The number of promoted electrons in HCaF from density matrices under an energy cap

HCaF is linear, in the order H–Ca–F along z. It has Ca–H = 2.07 Å and Ca–F = 1.97 Å. Ĥ is the Coulomb Hamiltonian of 8 electrons (22 more are frozen) in 8 orbitals: 8σ² 3π⁴ 9σ² of Hartree–Fock (RHF) in cc-pVDZ, and the 4 virtual combinations closest to the ANO-RCC-MB space. Its rounded integrals define a finite-basis problem, not the continuum one. Energies are in mEh, with totals counted from E(RHF) = −776.832 Eh. The Fock levels are 8σ −539 (97% on F), 3π −526 (99% on F), 9σ −328 (65% on H), 4π 72 (99% on Ca), 10σ 96 (90% on Ca) and 11σ 297 (72% on Ca). Percentages are uncertified weights of orbitals on atoms and, below, of vectors in excitations i → a of the RHF determinant (only the largest are listed).

ψ is the lowest of 492 ¹A₁ states (in C₂v), and A is the number of promoted electrons, the total occupation of the orbitals that RHF leaves empty. Operators are projected on these states. Enclose ⟨A⟩ in ψ by semidefinite programs over the 352 elements of the one- and two-electron density matrices, given the electron number N, the spin S and an upper bound U on the energy. Bounds are rounded outwards. Widths are taken from the printed bounds; other table entries, intermediate steps and diagnostics use unrounded values.

The one-electron matrix of A has the rounded eigenvalues 0 (×4), 1 (×4). Filling the unrounded ones from either end with 4 pairs gives A₋ = 0 ≤ A ≤ A₊ = 8. Every state has ⟨O†O⟩ ≥ 0 for O ~ aa (D), a†a† (Q) and a†a (G), and ⟨O†O + OO†⟩ ≥ 0 for aaa (T1) and a†aa (T2). For O ~ a†a that keep its spin and spatial symmetry, the eigenstate ψ also obeys 8 Brillouin equations ⟨[Ĥ, O]⟩ = 0 (B) and, being the lowest, stability, ⟨[O†, [Ĥ, O]]⟩ ≥ 0 (St). So ⟨A⟩ lies between the extremes of A over all density matrices that pass these tests and have ⟨Ĥ⟩ ≤ U; no gap is needed. With U = −12.44, from full CI, verified dual solutions give these intervals, whose widths are in units of 0.0389, the distance from RHF's 0 to the uncertified true 0.0389:
conditions | largest block | seconds | energy ≥ | ⟨A⟩ | width
D and occupations ≤ 2 | 16 | 0.35 | −2925 | [A₋, 4.97] | 130
DQ | 16 | 0.61 | −15.1 | [0.01, 0.21] | 5.1
DQG | 24 | 1.1 | −12.76 | [0.027, 0.055] | 0.72
DQG + B | 24 | 1.2 | −12.76 | [0.027, 0.054] | 0.69
DQG + T1 + T2 | 160 | 33 | −12.460 | [0.0359, 0.0422] | 0.16
DQG + T1 + T2 + B | 160 | 34 | −12.460 | [0.0359, 0.0421] | 0.16

B removes 3.6% of the DQG width. It cannot raise the energy bound, since the relaxed set is closed under orbital rotations. T1 and T2 take the distance from that bound to U from 0.32 to 0.02, for which a square-root law predicts a width of 0.028×√(0.02/0.32) ≈ 0.0070; it is 0.0063. Keeping occupations between 0 and 2, DQG + B gives [0.021, 0.086] without D, [0.023, 0.072] without Q and [0.01, 0.21] without G.

On states of this N and S, with the squares O†O sorted by O's spin, the DQG certificates read, with rounded multipliers, A − 0.027 ⪰ 0.0170(U − Ĥ) + squares, whose mean in ψ includes 30% from triplet G, 27% from singlet G and 24% from singlet Q; and 0.055 − A ⪰ 0.0242(U − Ĥ) + squares, whose mean in ψ includes 34% from singlet G, 24% from triplet G and 20% from singlet Q. DQG's extreme one-electron density matrices (uncertified) differ most in:
element | of A | at the minimum | in ψ | at the maximum
9σ–10σ | 0 | 0.030 | 0.043 | 0.061
9σ | 0 | 1.974 | 1.963 | 1.949
10σ | 1 | 0.011 | 0.016 | 0.024
11σ | 1 | 0.016 | 0.022 | 0.028
The minimum has |⟨[Ĥ, O]⟩| = 3.5 for the rotation of 9σ into 10σ, and a violated doublet T2 condition, led by a†(9σ) a(9σ) a(11σ). The maximum has |⟨[Ĥ, O]⟩| = 5.0 for the rotation of 9σ into 10σ, and a violated doublet T2 condition, led by a†(9σ) a(9σ) a(11σ).

Looser caps give these intervals, beside the extremes over genuine states under the same cap:
cap U | all ¹A₁ states (uncertified) | DQG | DQG + B | DQG + B + St
none | – | [A₋, A₊] | [A₋, 7.89] | [A₋, 4.92]
0 (RHF) | [0.00, 0.17] | [A₋, 0.18] | [A₋, 0.17] | [A₋, 0.17]
−12.3 (CISD) | [0.031, 0.048] | [0.025, 0.058] | [0.025, 0.057] | [0.025, 0.057]
−12.44 (full CI) | [0.0369, 0.0410] | [0.027, 0.055] | [0.027, 0.054] | [0.027, 0.054]

With no cap, B and St leave 62% of DQG's interval, and B alone 99%. Every other configuration has A ≥ 1, so the RHF determinant has a weight of at least 0.9579 in ψ.